Temple–Kato bounds from the top down for a linear rotor in an axial field

(a) A linear rotor has H = L² + V with V = −(1/2) cos²θ + 4 cos³θ, in units of its rotational constant. E₀ < E₁ < … are its levels with L_z = 2. Starting from a crude lower bound on E₂, enclose E₁ and then E₀.
(b) As in (a), with V = −2 cos²θ + 4 cos³θ.

Bounds are rounded outwards (lower ones down, upper ones up), and energy variances are rounded up. Gaps and percentages come from the rounded numbers as printed.

(a) Writing ψ = f(θ) sin²θ e^(2iϕ) turns H into −∇² + V on f, where ∇²f = f″ + 5f′ cot θ, with weight sin⁵θ, and V gains the constant 6. With c = cos θ ∈ [−1, 1] and the constant 6 included, V = 4c³ − c²/2 + 6.

Without V, level n is n(n + 5). Since
  V − 3/2 = 4c³ − c²/2 + 9/2 = (c + 1)[4(c − 9/16)² + 207/64] ≥ 0
min–max gives E₂ ≥ 14 + 3/2 = 31/2.

Write η for a state's mean energy and σ² for its variance. For χ = 1/20 + c − c²/4, (H − 12)χ = −c⁵ + 33c⁴/8 − 3c³/10 − 81c²/40 + 1/5. Averaging over the normalized measure, ⟨cⁿ⁺²⟩/⟨cⁿ⟩ = (n + 1)/(n + 7) and odd moments vanish, so ⟨c²⟩ = 1/7, ⟨c⁴⟩ = 1/21, ⟨c⁶⟩ = 5/231, ⟨c⁸⟩ = 5/429 and ⟨c¹⁰⟩ = 1/143. Then
  ‖χ‖² = ⟨c⁴/16 − c³/2 + 39c²/40 + c/10 + 1/400⟩ = 1/336 + 39/280 + 1/400 = 76/525
  (χ, (H − 12)χ) = ⟨c⁷/4 − 65c⁶/32 + 83c⁵/20 + 33c⁴/80 − 51c³/25 − 121c²/800 + c/5 + 1/100⟩ = −325/7392 + 11/560 − 121/5600 + 1/100 = −83/2310
  ‖(H − 12)χ‖² = ⟨c¹⁰ − 33c⁹/4 + 5637c⁸/320 + 63c⁷/40 − 13293c⁶/800 + 163c⁵/200 + 9201c⁴/1600 − 3c³/25 − 81c²/100 + 1/25⟩ = 1/143 + 1879/9152 − 633/1760 + 3067/11200 − 81/700 + 1/25 = 33/650
so η₁ = 12 + (−83/2310)/(76/525) = 19649/1672 and σ₁² = (33/650)/(76/525) − (415/1672)² < 0.29. As (H − E₁)(H − 31/2) ≥ 0, E₁ ≥ 19649/1672 − 0.29/(31/2 − 19649/1672) > 11.6744.

Now E₁ ≥ 23/2 serves in Temple's inequality for the lowest level. For f = 1 − c/4, (H − 6)f = −c⁴ + 33c³/8 − c²/2 − 3c/2. With the same moments,
  ‖f‖² = ⟨c²/16 − c/2 + 1⟩ = 1/112 + 1 = 113/112
  (f, (H − 6)f) = ⟨c⁵/4 − 65c⁴/32 + 17c³/4 − c²/8 − 3c/2⟩ = −65/672 − 1/56 = −11/96
  ‖(H − 6)f‖² = ⟨c⁸ − 33c⁷/4 + 1153c⁶/64 − 9c⁵/8 − 97c⁴/8 + 3c³/2 + 9c²/4⟩ = 5/429 + 5765/14784 − 97/168 + 9/28 = 1333/9152
so η = 6 + (−11/96)/(113/112) = 3991/678 and σ² = (1333/9152)/(113/112) − (77/678)² < 0.132. Thus E₀ ≥ 3991/678 − 0.132/(23/2 − 3991/678) > 5.8629.

Since E₀ ≤ 3991/678, also (H − 3991/678)(H − E₁) ≥ 0, and χ gives Kato's E₁ ≤ 19649/1672 + 0.29/(19649/1672 − 3991/678) < 11.8013.

So 5.8629 ≤ E₀ ≤ 5.8865, a gap of 0.23% of the height above the bottom of the well (10.4). Numerically (uncertified) E₀ ≈ 5.87943. On the same scale the lower bound misses it by 0.16%, and the upper by 0.068%. The interval 11.6744 ≤ E₁ ≤ 11.8013, around the numerical 11.75771, is 2.2% of the numerical spacing. Note that η₁ ≈ 11.75179 lies below E₁, so it is no upper bound.

(b) With c = cos θ ∈ [−1, 1] and the constant 6 included, V = 4c³ − 2c² + 6.

Without V, level n is n(n + 5). Since
  V = 4c³ − 2c² + 6 = (c + 1)[4(c − 3/4)² + 15/4] ≥ 0
min–max gives E₂ ≥ 14.

For χ = 1/10 + c − 3c²/10, (H − 11)χ = −6c⁵/5 + 23c⁴/5 − 8c³/5 − 29c²/10 + c + 1/10. Averaging over the normalized measure, ⟨cⁿ⁺²⟩/⟨cⁿ⟩ = (n + 1)/(n + 7) and odd moments vanish, so ⟨c²⟩ = 1/7, ⟨c⁴⟩ = 1/21, ⟨c⁶⟩ = 5/231, ⟨c⁸⟩ = 5/429 and ⟨c¹⁰⟩ = 1/143. Then
  ‖χ‖² = ⟨9c⁴/100 − 3c³/5 + 47c²/50 + c/5 + 1/100⟩ = 3/700 + 47/350 + 1/100 = 26/175
  (χ, (H − 11)χ) = ⟨9c⁷/25 − 129c⁶/50 + 124c⁵/25 − 27c⁴/100 − 84c³/25 + 17c²/25 + c/5 + 1/100⟩ = −43/770 − 9/700 + 17/175 + 1/100 = 74/1925
  ‖(H − 11)χ‖² = ⟨36c¹⁰/25 − 276c⁹/25 + 25c⁸ − 194c⁷/25 − 663c⁶/25 + 456c⁵/25 + 613c⁴/100 − 153c³/25 + 21c²/50 + c/5 + 1/100⟩ = 36/3575 + 125/429 − 221/385 + 613/2100 + 3/50 + 1/100 = 958/10725
so η₁ = 11 + (74/1925)/(26/175) = 1610/143 and σ₁² = (958/10725)/(26/175) − (37/143)² < 0.535. As (H − E₁)(H − 14) ≥ 0, E₁ ≥ 1610/143 − 0.535/(14 − 1610/143) > 11.063.

Now E₁ ≥ 11 serves in Temple's inequality for the lowest level. For f = 1 − c/4 + c²/4, (H − 6)f = c⁵ − 3c⁴/2 + 9c³/2 + 3c²/2 − 3c/2 − 1/2. With the same moments,
  ‖f‖² = ⟨c⁴/16 − c³/8 + 9c²/16 − c/2 + 1⟩ = 1/336 + 9/112 + 1 = 13/12
  (f, (H − 6)f) = ⟨c⁷/4 − 5c⁶/8 + 5c⁵/2 − 9c⁴/4 + 15c³/4 + 7c²/4 − 11c/8 − 1/2⟩ = −25/1848 − 3/28 + 1/4 − 1/2 = −685/1848
  ‖(H − 6)f‖² = ⟨c¹⁰ − 3c⁹ + 45c⁸/4 − 21c⁷/2 + 51c⁶/4 + 17c⁵ − 39c⁴/4 − 9c³ + 3c²/4 + 3c/2 + 1/4⟩ = 1/143 + 75/572 + 85/308 − 13/28 + 3/28 + 1/4 = 1229/4004
so η = 6 + (−685/1848)/(13/12) = 11327/2002 and σ² = (1229/4004)/(13/12) − (685/2002)² < 0.167. Thus E₀ ≥ 11327/2002 − 0.167/(11 − 11327/2002) > 5.626.

Since E₀ ≤ 11327/2002, also (H − 11327/2002)(H − E₁) ≥ 0, and χ gives Kato's E₁ ≤ 1610/143 + 0.535/(1610/143 − 11327/2002) < 11.355.

So 5.626 ≤ E₀ ≤ 5.658, a gap of 0.27% of the height above the bottom of the well (11.7). Numerically (uncertified) E₀ ≈ 5.6505. On the same scale the lower bound misses it by 0.21%, and the upper by 0.064%. The interval 11.063 ≤ E₁ ≤ 11.355, around the numerical 11.2504, is 5.2% of the numerical spacing.